One electron in CH₂⁷⁺, with neighbouring nuclei 0.5 bohr apart

Nuclei of charges 6, 1 and 1 are fixed with the last two 0.5 bohr from the first, at a right angle. In atomic units and in the continuum, an electron has h = −∇²/2 − Σ Zₖ/rₖ. Bound its lowest level E.

Final and intermediate bounds are rounded outwards (lower ones down, upper ones up), with their coefficients rounded in the safe direction and distances between nuclei down. Gaps come from the printed bounds.

1. The united atom. With kinetic shares 3/4, 1/8, 1/8, h is an average of atoms of charge 8, so E ≥ −8²/2 = −32.

2. One function on each nucleus. With K = (κ² − ∇²)/2, each 1/rₖ is K/κ on e^(−κrₖ) and at most K/(2κ) on its K-orthogonal complement (Coulomb Sturmians). In K's inner product their normalized overlap is S = (1 + κd)e^(−κd) at distance d. So h's nth level is at least −κ²/2 if Σ Zₖ + λₙ ≤ 2κ, where λₙ is the nth largest eigenvalue of SₖₗZₗ.
At κ = 7.04, S is at most 0.1338 (d = 0.5) and 0.0412 (d = 0.5√2), and λ₁ is at most the largest row sum with the weights 1, 0.16, 0.16:
nucleus 1: 6 + 0.32·0.1338 ≤ 6.043
nuclei 2 and 3: 1 + (6·0.1338 + 0.16·0.0412)/0.16 ≤ 6.059
As 8 + 6.059 ≤ 2·7.04, E ≥ −7.04²/2 ≥ −24.79.

3. A ball around each nucleus. For any vector field F, −∇² ≥ div F − F². Take F outward, of size Z(1 − x²) with x = r/a, in disjoint balls of radius a, and zero outside. In a ball that leaves the potential −W, with W ≤ Z²(1 − x²)²/2 + 2Zx/a + Σ Zₖ/(dₖ − ax), summed over the other nuclei at distances dₖ. That sum is convex, so it lies below its chord. The resulting quartic is convex for x ≥ 0.6, and below that x² − x⁴/2 ≥ 0.82x². Outside the balls the attraction is harmonic, so it peaks on a surface, where it's below W. Hence E ≥ −max W.
Nucleus 1, a = 0.35: the chord runs from 2/0.5 = 4 to 2/0.15 ≤ 13.34, so
W ≤ 22 + 43.63x − 36x² + 18x⁴ ≤ max(22 + 0.6·43.63 − 0.36·29.52, 47.63) = 47.63.
Nuclei 2 and 3, a = 0.15: the chord runs from 6/0.5 + 1/0.7071 ≤ 13.42 to 6/0.35 + 1/0.5571 ≤ 18.94, so
W ≤ 13.92 + 18.86x − x² + x⁴/2 ≤ max(13.92 + 0.6·18.86 − 0.36·0.82, 32.28) = 32.28.
So E ≥ −47.63.

4. A trial state. Put e^(−s) at nucleus 1, with s = 6r. Its kinetic energy is (1/2)·6², and its potential is 6·v(s), with v = 1/s − (1/s + 1)e^(−2s).
Charge 6 at the centre: v = 1.
Charge 2 at distance 0.5: s = 3 and v ≥ 0.33002.
So E ≤ (1/2)·6² − 6·(6 + 2·0.33002) ≤ −21.96.

Result: −24.79 ≤ E ≤ −21.96. Relative to the trial state's total binding, 21.96, the gaps are 45.7% (united atom), 12.9% (Sturmians) and 117% (balls). The nuclei repel by 12/0.5 + 1/(0.5√2) ≥ 25.41, so the total is at least 0.62, above the −18 of separated nuclei.

Second case. Nuclei of charges 6, 1 and 1 are fixed with the last two 0.8 bohr from the first, at a right angle.

1. The united atom. As in the last case.

2. One function on each nucleus.
At κ = 7.02, S is at most 0.0241 (d = 0.8) and 0.0032 (d = 0.8√2), and λ₁ is at most the largest row sum with the weights 1, 0.029, 0.029:
nucleus 1: 6 + 0.058·0.0241 ≤ 6.002
nuclei 2 and 3: 1 + (6·0.0241 + 0.029·0.0032)/0.029 ≤ 5.990
As 8 + 6.002 ≤ 2·7.02, E ≥ −7.02²/2 ≥ −24.65.

3. A ball around each nucleus.
Nucleus 1, a = 0.56: the chord runs from 2/0.8 = 2.5 to 2/0.24 ≤ 8.334, so
W ≤ 20.5 + 27.27x − 36x² + 18x⁴ ≤ max(20.5 + 27.27²/(4·29.52), 29.77) = 29.77.
Nuclei 2 and 3, a = 0.24: the chord runs from 6/0.8 + 1/1.131 ≤ 8.385 to 6/0.56 + 1/0.891 ≤ 11.84, so
W ≤ 8.885 + 11.79x − x² + x⁴/2 ≤ max(8.885 + 0.6·11.79 − 0.36·0.82, 20.175) ≤ 20.18.
So E ≥ −29.77.

4. A trial state. Put e^(−s) at nucleus 1, with s = 6r. Its kinetic energy is (1/2)·6², and its potential is 6·v(s), with v = 1/s − (1/s + 1)e^(−2s).
Charge 6 at the centre: v = 1.
Charge 2 at distance 0.8: s = 4.8 and v ≥ 0.20825.
So E ≤ (1/2)·6² − 6·(6 + 2·0.20825) ≤ −20.49.

Result: −24.65 ≤ E ≤ −20.49. Relative to the trial state's total binding, 20.49, the gaps are 56.2% (united atom), 20.3% (Sturmians) and 45.3% (balls). The nuclei repel by 12/0.8 + 1/(0.8√2) ≥ 15.88, so the total is at least −8.77, above the −18 of separated nuclei.

Third case. Nuclei of charges 6, 1 and 1 are fixed with the last two 2 bohr from the first, at a right angle.

1. The united atom. As in the last case.

2. A ball around each nucleus.
Nucleus 1, a = 1.4: the chord runs from 2/2 = 1 to 2/0.6 ≤ 3.334, so
W ≤ 19 + 10.91x − 36x² + 18x⁴ ≤ max(19 + 10.91²/(4·29.52), 11.91) ≤ 20.01.
Nuclei 2 and 3, a = 0.6: the chord runs from 6/2 + 1/2.828 ≤ 3.354 to 6/1.4 + 1/2.228 ≤ 4.735, so
W ≤ 3.854 + 4.715x − x² + x⁴/2 ≤ max(3.854 + 0.6·4.715 − 0.36·0.82, 8.069) ≤ 8.07.
So E ≥ −20.01.

3. A trial state. Put e^(−s) at nucleus 1, with s = 6r. Its kinetic energy is (1/2)·6², and its potential is 6·v(s), with v = 1/s − (1/s + 1)e^(−2s).
Charge 6 at the centre: v = 1.
Charge 2 at distance 2: s = 12 and v ≥ 0.083333.
So E ≤ (1/2)·6² − 6·(6 + 2·0.083333) ≤ −18.99.

Result: −20.01 ≤ E ≤ −18.99. Relative to the trial state's total binding, 18.99, the gaps are 68.5% (united atom) and 5.4% (balls). The nuclei repel by 12/2 + 1/(2√2) ≥ 6.35, so the total is at least −13.66, above the −18 of separated nuclei.